An exciton in a polarizable monolayer in a magnetic field

The Rytova–Keldysh attraction with screening length r₀ = 1 is v = ∫₀^∞ e^(−t) dt/√(r² + t²). In excitonic units the relative motion in the continuum plane has H = −½∇² + V, with V = −v + 0.0000125r² for equal masses and zero pseudomomentum in a field B = 0.01. Enclose E, the lowest level with angular momentum m = 1.

Bounds are rounded outwards (lower ones down, upper ones up), and coefficients so as to lower each tangent and raise the parabola. Gaps and percentages come from the printed numbers.

On radial functions, with measure r dr, H = −½(d²/dr² + (1/r)d/dr) + 0.5/r² + V. Near 0, v ≈ ln(1.123/r) + r, and far out v ≈ 1/r − 1/r³. Since V ≥ −1/r, the Coulomb level with no nodes, n = 3/2, gives E ≥ −1²/(2·1.5²) = −2/9. V is convex in 1/r, so it lies above its tangent at r = 2.7, −0.0407 − 0.8095/r. Hence E ≥ −0.0407 − 0.8095²/(2·1.5²) ≥ −0.1864. V is concave in r², so it lies below the parabola −0.3141 + 0.004962r² that touches at r = 4.5. Its frequency is ω = √0.009924, so E ≤ −0.3141 + 2ω ≤ −0.1148.

The positive function ψ = r (r + 0.64)^(0.32) exp(−0.6r) has
  Hψ/ψ = V − 0.18 + 0.15/r + 0.942/(r + 0.64) + 0.1088/(r + 0.64)².
Interval arithmetic shows that this exceeds −0.174 everywhere, so by Barta's theorem E does too.
Some values, each from the unrounded v:
r | r·v | V | tangent | parabola | Hψ/ψ
0.1 | 0.251 | −2.51 | −8.14 | −0.314 | 0.282
0.4 | 0.538 | −1.34 | −2.06 | −0.313 | −0.144
0.9 | 0.731 | −0.813 | −0.940 | −0.310 | −0.168
2 | 0.881 | −0.441 | −0.445 | −0.294 | −0.173
3 | 0.930 | −0.310 | −0.311 | −0.269 | −0.173
4 | 0.955 | −0.238 | −0.243 | −0.235 | −0.173
6 | 0.977 | −0.162 | −0.176 | −0.135 | −0.173
9 | 0.989 | −0.109 | −0.131 | 0.0878 | −0.173
20 | 0.998 | −0.0449 | −0.0812 | 1.67 | −0.171

Temple's E ≥ ⟨H⟩ − variance/(ρ − ⟨H⟩) needs a floor ρ under all but one level of m = 1. The tangent at r = 6.7, with n = 5/2, gives −0.0034 − 0.9547²/(2·2.5²) ≥ −0.0764. That is used as ρ. The trial φ = r (1 + 0.77r)exp(−0.77r) has Hφ = r (1.1858 − 0.2282665r)exp(−0.77r) + Vφ, so ⟨H⟩ ≈ 0.1482 − 0.3200 + 0.0002 = −0.1716, the first term being kinetic, with variance 6.185e-4. Subtracting 6.185e-4/0.0952 gives E ≥ −0.1781.

Lehmann's and Ritz's bounds from r (1 + αr)exp(−αr), with a geometric sequence of α chosen afresh in each row. The moments (uncertified) are Ritz's, and the variance is that of the mixture with the highest Temple bound. Gaps are relative to the last ⟨v⟩.
functions | first α | ratio | ⟨r⟩ | ⟨v⟩ | variance | lower | upper | gap/⟨v⟩ | seconds, given the α
1 | 0.77 | – | 3.51 | 0.320 | 6.2e-4 | −0.1781 | −0.1715 | 0.022 | 0.01
2 | 0.63 | 2 | 3.90 | 0.300 | 8.8e-5 | −0.17338 | −0.17254 | 0.0028 | 0.01
3 | 0.63 | 1.5 | 3.80 | 0.305 | 5.7e-5 | −0.17323 | −0.17276 | 0.0015 | 0.01
5 | 0.6 | 1.5 | 3.79 | 0.305 | 7.6e-6 | −0.172813 | −0.172773 | 1.3e-4 | 0.02
8 | 0.3 | 1.5 | 3.78 | 0.305 | 2.5e-7 | −0.1727835 | −0.1727810 | 8.2e-6 | 0.03
12 | 0.2 | 1.5 | 3.78 | 0.305 | 4.7e-9 | −0.172781141 | −0.172781097 | 1.4e-7 | 0.04

So −0.172781141 ≤ E ≤ −0.172781097. Half of the variance comes from r < 0.70 with one function, and from r < 12 with 12. Relative to ⟨v⟩, the earlier lower bounds fall short of the best upper one by 16% (Coulomb), 4.5% (tangent) and 0.40% (Barta).

Varying B:
B | tangent | parabola | lower | upper
0.0035 | −0.1864 | −0.115 | −0.17298 | −0.17297
0.007 | −0.1864 | −0.1149 | −0.17290 | −0.17289
0.01 | −0.1864 | −0.1148 | −0.17279 | −0.17278
0.014 | −0.1862 | −0.1146 | −0.17258 | −0.17257
0.028 | −0.1857 | −0.1131 | −0.17131 | −0.17130